Four particles with a power-law potential in one dimension: the lowest level of each permutation symmetry

Four particles of equal mass move in the one-dimensional continuum at zero total momentum, with H = Σpᵢ²/2m + Σv(rᵢⱼ) over 6 pairs and v(r) = r^(3/2). Units are ħ = m = 1. Functions of their positions are sorted by Young diagrams, from the symmetric [4] to the antisymmetric [1,1,1,1]. Bound the bottom E of the spectrum for each diagram. Which orderings follow?

Bounds and ranges are rounded outwards (lower ends down, upper ends up). Gaps come from the printed numbers.

Pairs. At zero total momentum H is the sum over pairs of ap² + v with a = 2/4 (Hall–Post), so an even pair is above that operator's lowest even level, and an odd pair above its lowest odd one. These are at least 0.743 and 2.012. On average, even pairs outnumber odd ones by the diagram's content, Σ(column − row).
Stars. H is also half the sum, over each choice of a central particle, of the others moving independently around it in ap² + v with a = 1/3 (Lévy-Leblond). They must fill its levels as if each column of the diagram were one kind of fermion. Let Fₙ be the sum of the lowest n, and F′ₙ the same for particles that must vanish at the centre, which see each odd level twice. A column of length n then contributes [(4 − n)Fₙ + nF′ₙ₋₁]/2. The lowest states are at or above 0.625, 1.691, 2.608 and 3.488.
diagram | content | even, odd pairs | pairs: E ≥ | star sum | stars: E ≥
[4] | 6 | 6, 0 | 4.45 | 6 F₁ | 3.75
[3,1] | 2 | 4, 2 | 6.99 | F₂ + F′₁ + 3 F₁ | 5.88
[2,2] | 0 | 3, 3 | 8.26 | 2 F₂ + 2 F′₁ | 8.01
[2,1,1] | −2 | 2, 4 | 9.53 | 0.5 F₃ + 1.5 F′₂ + 1.5 F₁ | 8.47
[1,1,1,1] | −6 | 0, 6 | 12.07 | 2 F′₃ | 13.74
Stars beat pairs for [1,1,1,1].

Upper bounds come from one determinant for each column, a product that has exactly that symmetry because the columns fill nested sets of oscillator orbitals, the lowest being exp(−r²/2s). With Q quanta, their internal kinetic energy is (Q + 1.5)/2s, and their potential energy is a sum of Talmi integrals Iₖ, the means of v in the densities r²ᵏ exp(−r²/2s). As v is concave in r², any tangent α + λr² lies above it, and that solvable problem bounds E from the same side (envelope theory). The gap to the best lower bound is relative to the trial state's kinetic energy.
diagram | Q | ⟨V⟩ | s | E ≤ | envelope: E ≤ | gap
[4] | 0 | 6I₀ | 0.392 | 4.47 | 4.88 | 1.0%
[3,1] | 1 | 4I₀ + 2I₁ | 0.416 | 7.02 | 7.55 | 1.0%
[2,2] | 2 | (11/4)I₀ + (5/2)I₁ + (3/4)I₂ | 0.431 | 9.47 | 10.08 | 30%
[2,1,1] | 3 | (15/8)I₀ + (33/8)I₁ − (15/8)I₂ + (15/8)I₃ | 0.447 | 11.76 | 12.50 | 44%
[1,1,1,1] | 6 | (475/64)I₁ − (159/16)I₂ + (465/32)I₃ − (175/16)I₄ + (315/64)I₅ | 0.475 | 18.42 | 19.36 | 59%

What follows. The bounds order 10 of the 10 pairs of diagrams, through chains of these steps: [4] is below [3,1]; [3,1] is below [2,2]; [2,2] is below [2,1,1]; [2,1,1] is below [1,1,1,1]. The step from [4] to [3,1] costs between 2.520 and 2.570.